Bounds without integrals for a Morse-like well

(a) A particle on the line has H = −d²/dx² + V with V = (1/4)e^(−4x) − e^(−3x) (ħ²/2m = 1). E₀ is its lowest energy. Enclose E₀ between the extremes of local energies.
(b) As in (a), with V = (1/4)e^(−4x) − 2e^(−3x).

Bounds are rounded outwards (lower ones down, upper ones up). Gaps and percentages come from the rounded numbers as printed.

(a) Put y = e^(−x) > 0, so that y′ = −y and V = y⁴/4 − y³.

The positive function φ = exp(−∫W dx) has the local energy U = Hφ/φ = V + W′ − W². Barta's inequality gives E₀ ≥ inf U. If φ has finite energy, its energy is an average of U, so E₀ ≤ sup U too.

With W = by² + ay, U = (1/4 − b²)y⁴ − (2ab + 1)y³ − (a² + 2b)y² − ay, and inf U is largest near a = 1.12 and b = −0.500. For W = 6y/5 − y²/2,
  W′ = y² − 6y/5 and W² = y⁴/4 − 6y³/5 + 36y²/25
  U = y³/5 − 11y²/25 − 6y/5
  U + 8/3 = y³/5 − 11y²/25 − 6y/5 + 8/3 = (y − 7/3)²(y/5 + 47/96) + (3/800)(y − 5/9)² ≥ 0
so E₀ ≥ −8/3 > −2.67.

With W = ky² + by + a, U = (1/4 − k²)y⁴ − (2bk + 1)y³ − (2ak + b² + 2k)y² − (2ab + b)y − a², and inf U is largest near a = 0.931, b = 0.678 and k = −0.460. For W = −23y²/50 + 17y/25 + 93/100,
  W′ = 23y²/25 − 17y/25 and W² = 529y⁴/2500 − 391y³/625 − 983y²/2500 + 1581y/1250 + 8649/10000
  U = 24y⁴/625 − 234y³/625 + 3283y²/2500 − 2431y/1250 − 8649/10000
  U + 19/10 = (24/625)(y² − 39y/8 + 31/6)² + (19/5000)(y − 26/19)² + 1663/570000 ≥ 0
so E₀ ≥ −19/10 = −1.9.

The same form can make sup U small instead. For W = −y²/2 + 2y/3 + 7/6,
  W′ = y² − 2y/3 and W² = y⁴/4 − 2y³/3 − 13y²/18 + 14y/9 + 49/36
  U = −y³/3 + 31y²/18 − 20y/9 − 49/36
  −4/3 − U = y³/3 − 31y²/18 + 20y/9 + 1/36 = (1/3)y(y − 13/5)² + (1/90)(y − 7/5)² + 3/500 ≥ 0
so E₀ ≤ −4/3 < −1.33. Here W runs from −∞ to 7/6, so φ decays at both ends.

So −1.90 ≤ E₀ ≤ −1.33, a gap of 31% of the binding energy. Numerically (uncertified) E₀ ≈ −1.849. On the same scale the lower bounds −2.67 and −1.90 miss it by 44% and 2.8%, and the upper by 28%.

(b) Put y = e^(−x) > 0, so that y′ = −y and V = y⁴/4 − 2y³.

With W = by² + a, U = (1/4 − b²)y⁴ − 2y³ − (2ab + 2b)y² − a², and inf U is largest near a = 9.39 and b = −0.289. For W = 28/3 − 7y²/24,
  W′ = 7y²/12 and W² = 49y⁴/576 − 49y²/9 + 784/9
  U = 95y⁴/576 − 2y³ + 217y²/36 − 784/9
  U + 1415/16 = 95y⁴/576 − 2y³ + 217y²/36 + 191/144 = y(y − 61/10)²(95y/576 + 7/576) + (449/11520)(y − 35/6)² + 217y/86400 + 11/82944 ≥ 0
so E₀ ≥ −1415/16 > −88.5.

The same form can make sup U small instead. For W = 63/4 − y²/2,
  W′ = y² and W² = y⁴/4 − 63y²/4 + 3969/16
  U = −2y³ + 67y²/4 − 3969/16
  −74 − U = 2y³ − 67y²/4 + 2785/16 = (y − 28/5)²(2y + 141/580) + (784/145)(y − 3107/560)² ≥ 0
so E₀ ≤ −74. Here W runs from −∞ to 63/4, so φ decays at both ends.

So −88.5 ≤ E₀ ≤ −74.0, a gap of 60% of the zero-point energy (24.0). Numerically (uncertified) E₀ ≈ −83.98. On the same scale the lower bound misses it by 19%, and the upper by 42%.